Freezing one spin at a time: a lower bound for a seven-site cluster with 11 bonds in the attractive Hubbard model

The seven sites have one orbital each, and the 11 bonds are 1–2–…–7, 1–3, 1–6, 2–6, 3–5 and 4–7. The Hamiltonian is H = −t Σ hᵢⱼ + U Σ nᵢ↑nᵢ↓, where hᵢⱼ = Σσ (c†ᵢσ cⱼσ + h.c.) hops along a bond. Here t = 1 and U = −4, so energies are in units of t.

We bound E₀, the lowest energy of this finite lattice model with six electrons, from below using only 7×7 matrices.

Bounds are rounded outwards (lower ones down, upper ones up), unless marked “about”. Gaps and percentages come from the printed numbers.

The one-electron levels are −3.2508, −1.2668, −0.6847, 0.1807, 1, 1.6652 and 2.3565, so six free electrons close a shell below a gap of 0.8654. Minimizing the one-body part and the interaction separately gives about −22.40. From above, the best determinant found gives −16.331 and a Lanczos vector of spin 0 over 1225 determinants gives E₀ ≤ −17.456, a correlation energy of 1.125.

Every multiplet has a state with three electrons of each spin. Write H = H↑ + H↓, where H↑ has the up spins' one-body terms and half of the interaction. The down electrons don't move in H↑ (a Falicov–Kimball model), so its minimum is found by freezing them on three sites, lowering those by 2, and filling the lowest three levels. H↓ has the same minimum. There are 35 patterns, in 25 symmetry classes, and all were bounded in interval arithmetic in <0.01 s. These are the lowest eight and the highest two. A bond is cut if just one of its ends holds a frozen electron.

frozen on | equivalent patterns | bonds cut | moving electrons there | energy ≥
{3, 4, 6} | 1 | 9 | 2.24 | −8.9829
{1, 5, 7} | 2 | 8 | 2.30 | −8.8866
{3, 6, 7} | 1 | 8 | 2.21 | −8.8784
{4, 6, 7} | 1 | 5 | 2.10 | −8.8438
{1, 4, 6} | 2 | 8 | 2.24 | −8.8023
{1, 4, 7} | 2 | 6 | 2.18 | −8.7978
{1, 3, 7} | 2 | 7 | 2.17 | −8.7724
{3, 4, 7} | 1 | 5 | 2.03 | −8.7724
{1, 2, 3} | 1 | 4 | 1.64 | −8.0735
{1, 2, 5} | 1 | 7 | 2.52 | −8.0725

With {3, 4, 6} frozen, the filled levels are −4.446, −2.615 and −1.922, and the next is −0.107. No pattern cuts more than its nine bonds. Before rounding, the filled levels add up to the table's first energy, so E₀ ≥ 2×(−8.9829) = −17.9658. That closes 90% of the distance from −22.40 to the upper bound and leaves 45% of the correlation energy.

Nothing yet makes the frozen and the moving electrons share one density, as the two spins do at Sᶻ = 0 in any multiplet. Adding Σ wᵢ(nᵢ↑ − nᵢ↓) to H↑ and subtracting it from H↓ leaves H unchanged, and keeps the halves mirror images. A moving electron now pays wᵢ and a frozen one −wᵢ. The table gives mean densities per spin and site for the pattern above, each rounded on its own, and tuned values of w, with w₁ = 0.

equivalent sites | frozen | moving | trial state | w
1, 2 | 0 | 0.21 | 0.34 | 0
3 | 1 | 0.72 | 0.46 | −0.29
4 | 1 | 0.75 | 0.49 | −0.35
5 | 0 | 0.12 | 0.28 | −0.55
6 | 1 | 0.76 | 0.48 | −0.16
7 | 0 | 0.21 | 0.59 | −0.14

lowest patterns now | bonds cut | filled levels' sum ≥ | Σw over the pattern | energy ≥
{1, 3, 7} | 7 | −9.3159 | −0.43 | −8.8859
{1, 5, 7} | 8 | −9.5759 | −0.69 | −8.8859
{1, 4, 7} | 6 | −9.3756 | −0.49 | −8.8856
{3, 6, 7} | 8 | −9.4755 | −0.59 | −8.8855
{1, 3, 6} | 7 | −9.3355 | −0.45 | −8.8855
{3, 4, 6} | 9 | −9.6847 | −0.8 | −8.8847

So E₀ ≥ 2×(−8.8859) = −17.7718, and the gap shrinks by 38%, to 28% of the correlation energy. For other U and electron numbers N the same steps give:

U | N | a lowest pattern at w = 0 | bonds cut | E₀ ≥ | with tuned w | E₀ ≤ (determinant)
0.5 | 6 | {1, 2, 5} | 7 | −9.923 | −9.779 | −9.738
2 | 6 | {1, 2, 5} | 7 | −8.713 | −8.351 | −7.762
4 | 6 | {1, 2, 5} | 7 | −7.535 | −7.140 | −5.737
8 | 6 | {1, 2, 5} | 7 | −6.096 | −5.764 | −3.882
16 | 6 | {1, 4, 7} | 6 | −5.171 | −4.688 | −2.981
−4 | 2 | {3} | 4 | −7.805 | −7.601 | −7.156
−4 | 4 | {1, 4} | 6 | −13.293 | −13.089 | −12.002
−4 | 8 | {3, 5, 6, 7} | 7 | −21.815 | −21.353 | −20.182
−4 | 10 | {1, 2, 5, 6, 7} | 5 | −24.491 | −24.225 | −23.201
−4 | 12 | {1, 2, 3, 4, 5, 7} | 4 | −26.686 | −26.345 | −25.902